The best order of 5 unequal inverse-square repellers in a linear harmonic trap

5 classical particles move on the x axis: 2 of kind A (charge q = 1, trap energy 0.5x² − 0.1x), 2 of kind B (charge q = 3, trap energy 1.5x² + 0.3x) and 1 of kind C (charge q = 4, trap energy 2x² − 2x). A pair at distance r adds qq′/r². Find the order in the ground state, and enclose its energy E₀.

Bounds, including the cost of other orders, are rounded outwards (lower ones down, upper ones up), and the closest rival's energy down and its slack up. Percentages come from the printed bounds.

In a fixed order each pair energy is convex in x′ − x, so it lies above its tangent at trial positions, a constant force 2qq′/r³. The particles then decouple. With G the net force on one from the others and the linear term, minimizing kx²/2 − Gx, where k = q, gives E ≥ E_trial − Σ (kx − G)²/(2k) for that whole order. Take ABBCA at −2.84, −1.51, −0.06, 1.54, 2.99. For each later particle, a row gives the distance, the pair energy and the force on that particle.
A₁ | 1.33, 1.696, 2.55 | 2.78, 0.3882, 0.279 | 4.38, 0.2085, 0.095 | 5.83, 0.0294, 0.01
B₂ | 1.45, 4.2806, 5.904 | 3.05, 1.29, 0.846 | 4.5, 0.1481, 0.066
B₃ | 1.6, 4.6875, 5.859 | 3.05, 0.3225, 0.211
C₄ | 1.45, 1.9025, 2.624
particle | G | kx | slack
A₁ | −2.834 | −2.84 | 1.8×10⁻⁵
B₂ | −4.566 | −4.53 | 0.00022
B₃ | −0.187 | −0.18 | 8.2×10⁻⁶
C₄ | 6.176 | 6.16 | 3.2×10⁻⁵
A₅ | 3.011 | 2.99 | 0.00022
The rows' pair energies sum to 2.3221 + 5.7187 + 5.01 + 1.9025, and the trap adds 13.1056. The minimum for ABBCA is therefore in [28.0584, 28.0590].

trial for ABBCA | lower | upper | gap/E₀
equal spacing 1.5 from −3, matched to the equilibrium | 26.6 | 28.3 | 6.1%
equilibrium rounded to 0.1 | 27.83 | 28.10 | 0.96%
equilibrium rounded to 0.01 | 28.05840 | 28.05891 | 0.0018%
equilibrium rounded to 0.001 | 28.058787 | 28.058810 | 8.2×10⁻⁵%

The closest rival, BBACA, taken at −2.15, −0.65, 0.43, 1.62, 3.06, has the unbalanced forces −0.023, 0.051, −0.075, 0.088, −0.011, so it can't go below its energy less its slack, 28.584 − 0.005 = 28.579. Certifying all 30 orders at their equilibria, in interval arithmetic, took 0.04 s. The table has the lowest 14 and the highest two.
rank | order | spacings | E, at least
1 | ABBCA | 1.33, 1.45, 1.60, 1.45 | 28.058806
2 | BBACA | 1.50, 1.08, 1.19, 1.44 | 28.583
3 | ABBAC | 1.32, 1.43, 1.09, 1.23 | 28.646
4 | BBCAA | 1.53, 1.58, 1.25, 0.96 | 28.714
5 | BABCA | 1.13, 1.07, 1.58, 1.45 | 28.843
6 | AABBC | 0.95, 1.14, 1.41, 1.65 | 28.926
7 | ABABC | 1.31, 1.07, 1.04, 1.63 | 29.18
8 | BABAC | 1.12, 1.05, 1.07, 1.22 | 29.48
9 | BBAAC | 1.48, 1.03, 0.76, 1.19 | 29.53
10 | BAABC | 1.09, 0.75, 1.01, 1.61 | 30.25
11 | ABCBA | 1.34, 1.60, 1.50, 1.34 | 30.97
12 | AABCB | 0.96, 1.15, 1.56, 1.56 | 31.62
13 | BACBA | 1.15, 1.20, 1.49, 1.34 | 31.63
14 | ABACB | 1.32, 1.09, 1.17, 1.55 | 31.76
29 | CABAB | 1.11, 0.99, 1.02, 1.07 | 38.88
30 | CAABB | 1.08, 0.70, 0.96, 1.42 | 39.75
The first equilibrium's energy is at most 28.058807. So 28.058806 ≤ E₀ ≤ 28.058807, and the ground state is ABBCA. Any other order costs at least 0.52 more, about 1.9% of E₀.